Foreseeing from small pieces where a 2-RDM bound needs help: 10 electrons in 8 orbitals of tetrafluoroethylene with its F1–C2–C4–F5 dihedral at 0°

Tetrafluoroethylene (C₂F₄, SMILES FC(F)=C(F)F, with its heavy atoms numbered from the left), with its F1–C2–C4–F5 dihedral at 0°. Bond lengths in Å: C2–F3 1.32; C2–C4 1.33. We keep 10 electrons in 8 localized RHF/6-31G orbitals, and freeze the other 38. Filled in the mean field: 1 = σ(C2–F3), 2 = σ(C2–C4), 3 = p(F5), 4 = p(F6), 5 = π(C2–C4). Empty: 6 = π*(C2–C4), 7 = σ*(C2–F3), 8 = σ*(C2–C4).

H = Σ h_pq E_pq + ½ Σ (pq|rs)(E_pq E_rs − δ_qr E_ps), where E_pq = a_p†a_q + b_p†b_q, and a and b annihilate up and down electrons. Our bounds are for this finite model, defined by these rounded integrals, with h_pq = h_qp, (pq|rs) = (qp|rs) = (rs|pq) and all others zero. Repulsion integrals under 12 were replaced by their mean field. All energies are in millihartree.
h11 = −4476, h22 = −4835, h33 = −3593, h44 = −3657, h55 = −3933, h66 = −3590, h77 = −3307, h88 = −3497, h12 = −106, h17 = −226, h18 = −56, h27 = −19, h34 = −10, h35 = −52, h36 = 57, h45 = −56, h46 = 49, h56 = 40, h78 = −113
(11|11) = 905, (11|22) = 395, (11|33) = 175, (11|44) = 207, (11|55) = 371, (11|66) = 389, (11|77) = 742, (11|88) = 410, (22|22) = 770, (22|33) = 292, (22|44) = 292, (22|55) = 547, (22|66) = 517, (22|77) = 451, (22|88) = 691, (33|33) = 889, (33|44) = 235, (33|55) = 285, (33|66) = 308, (33|77) = 193, (33|88) = 302, (44|44) = 889, (44|55) = 285, (44|66) = 308, (44|77) = 211, (44|88) = 302, (55|55) = 493, (55|66) = 480, (55|77) = 405, (55|88) = 528, (66|66) = 488, (66|77) = 420, (66|88) = 522, (77|77) = 687, (77|88) = 463, (88|88) = 673
(16|16) = 13, (17|17) = 193, (18|18) = 12, (25|25) = 75, (26|26) = 27, (27|27) = 26, (28|28) = 145, (36|36) = 26, (46|46) = 26, (56|56) = 146, (57|57) = 19, (58|58) = 32, (67|67) = 25, (68|68) = 41, (78|78) = 28
(11|17) = −130, (11|18) = −15, (11|27) = 45, (11|28) = 79, (11|35) = −19, (11|36) = −31, (11|45) = −17, (11|46) = −27, (11|56) = 110, (22|17) = 88, (22|18) = 23, (22|27) = −27, (22|36) = −33, (22|46) = −33, (22|78) = 15, (33|17) = 21, (33|27) = −16, (33|28) = −40, (33|36) = 108, (33|56) = −65, (44|17) = 13, (44|28) = −40, (44|46) = 108, (44|56) = −65, (44|78) = 13, (55|17) = 69, (55|18) = 12, (55|36) = −30, (55|46) = −30, (66|17) = 63, (66|36) = −26, (66|46) = −26, (77|17) = −39, (77|27) = 29, (77|28) = 96, (77|35) = −20, (77|36) = −33, (77|45) = −19, (77|46) = −31, (77|56) = 119, (88|17) = 88, (88|18) = 16, (88|27) = −22, (88|36) = −32, (88|46) = −32
(12|17) = 13, (12|27) = 13, (15|57) = 14, (15|67) = 15, (16|25) = 14, (16|57) = 14, (16|67) = 15, (17|28) = 31, (17|56) = 32, (18|78) = 16, (25|67) = 19, (25|68) = 51, (26|58) = 29, (27|56) = 14, (27|78) = 19, (28|35) = −16, (28|45) = −16, (28|56) = 111, (28|78) = −16, (35|56) = −23, (45|56) = −23, (56|78) = −15, (57|67) = 20, (67|68) = 12

We want to raise a lower bound on the energy E of the lowest singlet. In a large molecule, trying every condition would be too slow. Can small pieces of it, as in the method of increments, tell us which to add? The variational 2-RDM (two-electron reduced density matrix) lower bound, or bootstrap, is a semidefinite program. Its unknowns are the one- and two-body moments (expectation values), and it minimizes ⟨H⟩ under conditions that the true state meets. The moments that it finds, the minimizer, need not be those of any state. They can be taken real, and averaged over spin rotations and the changes of orbitals' signs that leave H unchanged. We start with the sum rules ⟨N⟩ = 10, ⟨E_pq N⟩ = 10⟨E_pq⟩ and ⟨S²⟩ = 0, and with ⟨O†O⟩ ≥ 0 for every O that removes two electrons (the P condition), adds two (Q) or moves one (G). At each step we try several further conditions, and keep the cheapest that gains at least nine tenths as much as the best.

For orbital 1, say, n1 = E11, m1 = 2 − n1, S1 is its spin, and z1, s1 and d1 project on zero, single and double occupation. A configuration lists the number of electrons in each orbital. The upper bound comes from a trial state, here the lowest singlet eigenvector, at −24925.164. Its main configurations, with their weights rounded down, are 22222000 95.2%, 22220200 2.7%, 21221101 0.74%, 02222020 0.57%, 20222002 0.22%, 12221110 0.07%. Numbers are computed in floating point unless they are called proved. Proved bounds are rounded outwards. Unproved energies and gains can be off by 1 in their last digit, as we round them so that they add up. Working uses the printed numbers, an expectation value given without working uses the unrounded moments, and a 0 may be a small number rounded.

We group each empty orbital with the filled one with which it has the largest exchange integral (pq|pq), which gives {1,7}, {2,8}, {3}, {4} and {5,6}. A piece is a few of these groups, with the other orbitals frozen at their mean-field occupations. P, Q and G are exact for two electrons or two holes, so the error starts with pairs of groups. We compare them with the lowest singlet of each such piece that has two to four empty orbitals.
piece | filled orbitals | largest integral that excites both | gap
{1,2,7,8} | σ(C2–F3) and σ(C2–C4) | (17|28) = 31 | 0.334
{1,5,6,7} | σ(C2–F3) and π(C2–C4) | (17|56) = 32 | 1.396
{2,5,6,8} | σ(C2–C4) and π(C2–C4) | (28|56) = 111 | 0.895
If these errors simply added, the whole bound's would be 2.625.

Step 1. P, Q and G give −24929.865, which leaves a gap of 4.701. We show a few of the moments, rounded, in units of 10⁻⁴. We mostly pick ones that differ a lot from the trial state's, or that a test below depends on.
moment | meaning | trial state | minimizer
d8 | σ*(C2–C4) doubly occupied | 28 | 36
z1 | σ(C2–F3) empty | 60 | 68
m1m2 | holes in σ(C2–F3) times holes in σ(C2–C4) | 5 | 80
m2n7 | holes in σ(C2–C4) times electrons in σ*(C2–F3) | 12 | 86
S1·S5 | spin correlation of σ(C2–F3) and π(C2–C4) | −6 | −20
S6·S8 | spin correlation of π*(C2–C4) and σ*(C2–C4) | −36 | −49
E82² | a pair from σ(C2–C4) to σ*(C2–C4) | −990 | −1108
Against the trial state, the minimizer changes the terms of H that move no electrons by +6.12. Among the others, it saves most on moving a pair from σ(C2–C4) to σ*(C2–C4) (−1.72), then a pair from π(C2–C4) to π*(C2–C4) (−1.52), then a pair from σ(C2–F3) to σ*(C2–F3) (−1.47).
With K = n6 + n7 + n8 electrons excited, ⟨K(K − 1)⟩/⟨K⟩ would be 1 for double excitations alone. It is 1.04 in the trial state and 1.36 in the minimizer, whose excitations come in larger bunches.

To find the numbered tests, we scan thousands of simple inequalities at the minimizer, and pick a few that it breaks, favouring short ones with a large estimated gain.

(1) W = 2 S1·S5 − S1·S8 vanishes unless σ(C2–F3) has an unpaired electron. If only orbital 5 has one too, W ≥ −3/2, and if only 8 has, W ≥ −¼. If both have, W is ¼ in the quartet and −¼ ± ½√7 in the doublets. So, rounding down, W ≥ −(13/8) s1.
⟨(13/8) s1 + 2 S1·S5 − S1·S8⟩ = (13/8)(13) + 2(−20) − 4 ≈ −22.9, which is impossible. The trial state gives 8.1.

(2) The spin of σ*(C2–C4) can't pair fully with σ(C2–C4) and π*(C2–C4) at once. They have spin j ≤ 1, and its product with a spin ½ is at least −(j + 1)/2. So S8·(S2 + S6) ≥ −s8.
⟨s8 + S2·S8 + S6·S8⟩ = 75 + (−42) + (−49) = −16, which is impossible. The trial state gives 1.1.

Erdahl's T1 condition is ⟨O†O + OO†⟩ ≥ 0 for any sum O of products of three annihilators. The three-body terms cancel. T2 is like T1, but for products of a creator followed by two annihilators. Braces limit O to some orbitals. Doublet or quartet limits O to that spin. We can ask that a few orbitals have a positive reduced density matrix, with only the electron numbers and spins that the other orbitals can complete. Its higher moments are new unknowns, shared with any other condition on those orbitals.
A condition's cost is its number of Lagrange multipliers: one for an equation or inequality, and r(r + 1)/2 for each spin block with r rows, which makes 6304 for P, Q and G. Its gain is the rise in the bound when we add it and solve again. Its gain in its piece is defined in the same way, for the piece made of its own orbitals, with the conditions kept so far that lie there.
condition | cost | gain in its piece | gain
T1 on {1,2,7,8} | 220 | 0.329 | 0.910
T1 on {1,5,6,7} | 220 | 1.377 | 0.457
T1 on {2,5,6,8} | 220 | 0.683 | 0.516
quartet T2 on {1,5,6,7} | 300 | 1.377 | 1.026
density matrix of {1,2,7,8} | 902 | 0.334 | 2.160
density matrix of {2,5,6,8} | 902 | 0.895 | 1.038
We keep the density matrix of {1,2,7,8}, and the gap falls to 2.541.

Step 2.
moment | meaning | trial state | minimizer
d8 | σ*(C2–C4) doubly occupied | 28 | 39
m1m5 | holes in σ(C2–F3) times holes in π(C2–C4) | 17 | 89
m1n6 | holes in σ(C2–F3) times electrons in π*(C2–C4) | 18 | 91
S2·S6 | spin correlation of σ(C2–C4) and π*(C2–C4) | 19 | 29
E82² | a pair from σ(C2–C4) to σ*(C2–C4) | −990 | −1076
⟨K(K − 1)⟩/⟨K⟩ is 1.33, against 1.04 in the trial state.

The negative eigenvalues of the whole T1 matrix, over spin orbitals, add up to −420 in those units, with most weight on products of the orbitals 258 (17%), 167 (11%), 568 (11%) and 256 (10%). Those of T2 add up to −2359, led by 5†56 (5%), 6†56 (5%), 5†17 (4%) and 6†58 (3%).

(3) W = 3 S2·S8 − 5 S5·S8 vanishes unless σ*(C2–C4) has an unpaired electron. If only orbital 2 has one too, W ≥ −9/4, and if only 5 has, W ≥ −5/4. If both have, W is −½ in the quartet and −3 or 4 in the doublets. So W ≥ −3 s8.
⟨3 s8 + 3 S2·S8 − 5 S5·S8⟩ = 3(63) + 3(−42) − 5(30) = −87, which is impossible. The trial state gives 16.8.

(4) The spin of π*(C2–C4) can couple to σ(C2–C4) only while that holds one electron, and S2·S6 is −¾ in a singlet and ¼ in a triplet. So S2·S6 ≤ ¼ s2.
⟨¼ s2 − S2·S6⟩ = ¼(66) − 29 = −12.5, which is impossible. The trial state gives 1.3.

T2′ extends T2 by letting each of its two squares add its own single annihilators, on any of the same orbitals, to O.
condition | cost | gain in its piece | gain
quartet T2 on {1,2,7,8} | 300 | 0.000 | 0.000
quartet T2 on {2,5,6,8} | 300 | 0.683 | 0.407
T1 on {1,3,5,6,7} | 875 | 1.355 | 0.428
density matrix of {1,5,6,7} | 902 | 1.396 | 0.809
density matrix of {2,5,6,8} | 902 | 0.895 | 0.758
quartet T2 on {1,3,5,6,7} | 1275 | 1.375 | 0.577
T2′ on {1,2,7,8} | 2928 | 0.000 | 0.000
T2′ on {1,5,6,7} | 2928 | 1.395 | 0.683
We keep the density matrix of {1,5,6,7}, and the gap falls to 1.732.

Step 3.
moment | meaning | trial state | minimizer
d6 | π*(C2–C4) doubly occupied | 298 | 326
m2n8 | holes in σ(C2–C4) times electrons in σ*(C2–C4) | 179 | 208
S2·S6 | spin correlation of σ(C2–C4) and π*(C2–C4) | 19 | 28
S5·S6 | spin correlation of π(C2–C4) and π*(C2–C4) | −43 | −32
E82E65 | electrons from σ(C2–C4) to σ*(C2–C4) and from π(C2–C4) to π*(C2–C4) | −1520 | −1565

(5) This tests the amplitude for moving a pair from π*(C2–C4) to σ*(C2–C4) with the T2 operators u = E62a8, v = E82a6 and w = E86a2, writing (u,v) for ⟨u†v + vu†⟩.
(u,u) = ⟨n8 + ½ m2n6 − ½ m2n8 − ½ n6n8 − 2 S2·S6⟩ = 141 + ½(124) − ½(208) − ½(110) − 2(28) = −12, which is already impossible
(v,v) = ⟨n6 − ½ m2n6 + ½ m2n8 − ½ n6n8 − 2 S2·S8⟩ = 713 − ½(124) + ½(208) − ½(110) − 2(−42) = 784
(w,w) = ⟨n6 − ½ m2n6 + ½ m2n8 − ½ n6n8 − 2 S6·S8⟩ = 713 − ½(124) + ½(208) − ½(110) − 2(−35) = 770
(u,v) = ⟨−½ E86²⟩ = −½(59) = −29.5
(u,w) = ⟨−½ E86²⟩ = −½(59) = −29.5
(v,w) = ⟨−½ n6 + ¼ m2n6 − ¼ m2n8 + ¼ n6n8 − S2·S6 + S2·S8 + S6·S8⟩ = −½(713) + ¼(124) − ¼(208) + ¼(110) − 28 + (−42) + (−35) = −455
For O = 9u + v + w, (O,O) = 81(−12) + 784 + 770 + 18(−29.5) + 18(−29.5) + 2(−455) = −1390, which is impossible. The trial state gives 328.

From here on, if no candidate gains much, we also try T2′ on one or two pieces of three groups, which we pick by an estimate on the whole molecule.
condition | cost | gain in its piece | gain
T1 on {1,5,6,7} | 220 | 0.000 | 0.000
quartet T2 on {1,2,7,8} | 300 | 0.000 | 0.000
T1 on {2,3,5,6,8} | 875 | 0.687 | 0.230
density matrix of {2,5,6,8} | 902 | 0.895 | 0.723
quartet T2 on {1,2,4,7,8} | 1275 | 0.000 | 0.000
We keep the density matrix of {2,5,6,8}, and the gap falls to 1.009.

Step 4.
moment | meaning | trial state | minimizer
m5 | holes in π(C2–C4) | 668 | 683
n6 | electrons in π*(C2–C4) | 682 | 699
n6n7 | electrons in π*(C2–C4) times electrons in σ*(C2–F3) | 20 | 39
E65² | a pair from π(C2–C4) to π*(C2–C4) | −3294 | −3336
E82E65 | electrons from σ(C2–C4) to σ*(C2–C4) and from π(C2–C4) to π*(C2–C4) | −1520 | −1562
Against the trial state, the minimizer changes the terms of H that move no electrons by +2.30. Among the others, it saves most on moving two electrons from σ(C2–C4) and π(C2–C4) to π*(C2–C4) and σ*(C2–C4) (−0.82), then a pair from π(C2–C4) to π*(C2–C4) (−0.62), then a pair from σ(C2–C4) to σ*(C2–C4) (−0.31).

The negative eigenvalues of T1 add up to −135, led by 268 (18%), 157 (10%), 568 (9%) and 278 (5%). Those of T2 add up to −662, led by 6†56 (5%), 5†56 (4%), 6†17 (4%) and 5†26 (4%).

condition | cost | gain in its piece | gain
T1 on {1,2,7,8} | 220 | 0.000 | 0.000
T1 on {2,3,5,6,8} | 875 | 0.009 | 0.000
quartet T2 on {1,2,4,7,8} | 1275 | 0.000 | 0.000
T2′ on {2,5,6,8} | 2928 | 0.000 | 0.000
T2′ on {1,2,3,7,8} | 10455 | 0.000 | 0.000
T2′ on {1,2,5,6,7,8} | 30201 | 0.592 | 0.675
The last addition has cut the gain of T1 on {2,3,5,6,8} from 0.230 to 0.000. We keep T2′ on {1,2,5,6,7,8}, and the gap falls to 0.334.

At three of the four steps, a condition with the largest gain in its piece also gained most in the whole. These four additions cost 32907. Leaving out each addition in turn would lose 0.006, 0.000, 0.003 and 0.675. So the density matrix of {1,5,6,7} could now be dropped. For comparison, P, Q and G would leave 1.005 with all of T1 at a cost of 15792, or 0.063 with all of T2′ at a cost of 164856.

For the conditions that we kept, the Lagrange multipliers write H as a constant plus terms with nonnegative expectation values (a sum-of-squares certificate, too long to print). Rounding them and the trial state, checking in exact arithmetic and rounding the result outwards proves −24925.499 ≤ E ≤ −24925.164.
Evaluating the certificate in the trial state shows where the remaining gap is, rounded so as to add up: 0.005 in P, 0.040 in Q, 0.134 in G, 0.003 in the density matrix of {1,2,7,8}, 0.006 in the density matrix of {2,5,6,8} and 0.146 in T2′ on {1,2,5,6,7,8}. The other condition has under 0.001.